The best shape of cluster for the t–J model on the honeycomb lattice at n = 2/3

Spin-½ electrons move on an infinite two-dimensional lattice with sites A and B in each cell, and the operators c are projected so that no site is doubly occupied. Each cell's bonds, with the far end's cell offset in brackets, are A–B, B–A(1,0), B–A(0,1). Each site has three bonds.

  H = Σ_bonds [−t T_ij + J(S_i·S_j − (1/4) n_i n_j)],

with T_ij = Σ_σ (c†_iσ c_jσ + h.c.), n_i = n_i↑ + n_i↓ and S_i the spin at i. Here t = 1 and J = 2. There are n = 2/3 electrons per site, or 4/3 per cell, and e is the ground-state energy per site.

Which of these clusters of six sites gives the highest lower bound on e? Sites are named by position, so B10 is site B of cell (1,0).
  (a) A00 B00 A01 B01 B10 A11
  (b) A00 B00 A01 B01 A10 A11
  (c) A00 B00 A01 B01 A10 B10
  (d) A01 B01 A02 B10 A11 B11
  (e) B00 A01 B01 A10 B10 A11

Bounds are rounded outwards (lower ones down, upper ones up), and a tiny safety margin can shift even round values. Gaps come from the printed numbers.

Averaging a ground state over the lattice's symmetries keeps its energy and gives equivalent terms equal means. All sites are equivalent. So if a cluster operator h has the same total coefficient, for each type of term, as one cell of H − μ Σ n_i, then 2e − (4/3)μ = ⟨h⟩, which is at least the lowest level λ of h over all sectors of particle number and Sᶻ. Each bound has its own best μ, and a cluster's means refer to a mixture of the lowest states of h with the right density. A cell has three bonds, so with the sites numbered as listed, equal weights are:
cluster | bonds | shape | weight of a bond | of a site
(a) | 12 23 34 46 56 | path | 3/5 | 1/3
(b) | 12 23 25 34 46 | tree | 3/5 | 1/3
(c) | 12 23 25 34 56 | tree | 3/5 | 1/3
(d) | 12 23 25 45 56 | tree | 3/5 | 1/3
(e) | 12 14 23 36 45 56 | 6-ring | 1/2 | 1/3

Upper bounds come from trial states. Uncorrelated sites, filled at random, have energy −1/3. A Fermi sea with one fixed spin direction on each site in a tripled cell (hardly any net spin, densities that differ by up to 0.67 on equivalent sites) gives e ≤ −0.9830. Separate strips holding 11/12 of the bonds, in matrix-product states of bond dimension 120, give e ≤ −1.2932. A gap is the distance from a lower bound to −1.2932, relative to the energy −1/3 + 1.2932 ≈ 0.9599 gained over the uncorrelated sites.

Each bound is at its best μ. N lists the particle numbers in one optimal mixture, with uncertified probabilities.
cluster | equal weights | optimized weights | gap | N | seconds
(a) | −1.8247 | −1.7480 | 47% | 4 | 0.2
(b) | −1.8114 | −1.6292 | 35% | 3 (0.28), 4 (0.44), 5 (0.28) | 0.3
(c) | −1.7604 | −1.6125 | 33% | 3 (0.127), 4 (0.746), 5 (0.127) | 0.2
(d) | −1.7914 | −1.5925 | 31% | 4 | 0.2
(e) | −1.6404 | −1.6404 | 36% | 4 | <0.1

Cluster (d) is best after optimization, while with equal weights (e) is best. More bonds do not settle it: (e) has 6, against 5 in (d). Reweighting helps (d) most, by 0.1989.

The weights of (a), at μ = −1.73, round to
  h = −0.44(T_12 + T_56)/2 − 1.52(T_23 + T_46)/2 − 1.04 T_34 + 1.03(S_1·S_2 + S_5·S_6)/2 + 3(S_2·S_3 + S_4·S_6)/2 + 1.97 S_3·S_4 − 0.14(n_1 n_2 + n_5 n_6)/2 − 0.79(n_2 n_3 + n_4 n_6)/2 − 0.57 n_3 n_4 + 0.18(n_1 + n_5)/2 + 1.14(n_2 + n_6)/2 + 2.14(n_3 + n_4)/2.
With 0, 1, 2, … electrons the lowest levels are about 0.00, −0.53, −1.04, −1.11, −1.189, −1.10, −0.84. The proved minimum gives e ≥ [−1.1894 − 1.73 × 4/3]/2 ≥ −1.7481. Keeping more decimals of the minimum gives −1.7480.

The weights of (c), at μ = −1.46, round to
  h = −0.56 T_12 − 1.86(T_23 + T_25)/2 − 0.58(T_34 + T_56)/2 + 1.28 S_1·S_2 + 3.58(S_2·S_3 + S_2·S_5)/2 + 1.14(S_3·S_4 + S_5·S_6)/2 − 0.2 n_1 n_2 − 1.03(n_2 n_3 + n_2 n_5)/2 − 0.27(n_3 n_4 + n_5 n_6)/2 + 0.05 n_1 + 1.4 n_2 + 1.1(n_3 + n_5)/2 + 0.37(n_4 + n_6)/2.
The levels are about 0.00, −0.64, −1.268, −1.277, −1.279, −1.279, −1.18. The proved minimum gives e ≥ [−1.2795 − 1.46 × 4/3]/2 ≥ −1.6131. A separate certificate, not shown, has less rounded coefficients, and its own minimum over all particle numbers gives −1.6125.

For (d), at μ = −1.33, h is the sum over rows of the coefficient times the average of the operators.
operators | equal share | mean at equal shares (uncertified) | optimized coefficient, rounded
T_ij, total −3:
  T_12, T_23, T_45, T_56 | 4/5 | 0.52 | −2.01
  T_25 | 1/5 | 0.13 | −0.99
S_i·S_j, total 6:
  S_1·S_2, S_2·S_3, S_4·S_5, S_5·S_6 | 4/5 | −0.29 | 3.65
  S_2·S_5 | 1/5 | −0.12 | 2.35
n_i n_j, total −1.5:
  n_1 n_2, n_2 n_3, n_4 n_5, n_5 n_6 | 4/5 | 0.42 | −2.51
  n_2 n_5 | 1/5 | 0.68 | 1.01
n_i, total 2.66:
  n_1, n_3, n_4, n_6 | 2/3 | 0.59 | 1.59
  n_2, n_5 | 1/3 | 0.82 | 1.07
The levels are about 0.00, −0.86, −1.387, −1.406, −1.412, −1.36, −1.36. The proved minimum gives e ≥ [−1.4119 − 1.33 × 4/3]/2 ≥ −1.5927. A separate certificate with less rounded coefficients gives −1.5925. Equal weights let ⟨T_12⟩ exceed ⟨T_25⟩ by 0.39, and the optimum brings both to about 0.53.

The gap 0.2993 of (d) splits among the terms of H by the difference of their uncertified means:
term | coefficient per site | mean in the bound | in the best trial state | part of the gap
T_ij | −1.5 | 0.5317 | 0.3565 | 0.263
S_i·S_j | 3 | −0.1704 | −0.1483 | 0.066
n_i n_j | −0.75 | 0.3782 | 0.4182 | −0.030

Two shapes can share H, each adding its own λ. Pairing (d) with (e) gives −1.5860, and pairing it with (a), (b) or (c) gains nothing at this precision.

Result: −1.5860 ≤ e ≤ −1.2932, a gap of 31%. The lower bound comes from pairing (d) with (e), by a separate certificate that is not shown. The best mean-field energy found, −0.9830, is too high by 0.3102 to 0.6030.

With J tripled, the optimized bounds become (a) −4.3028, (b) −3.9908, (c) −4.0001, (d) −4.0001 and (e) −4.3028, so now (b) is best.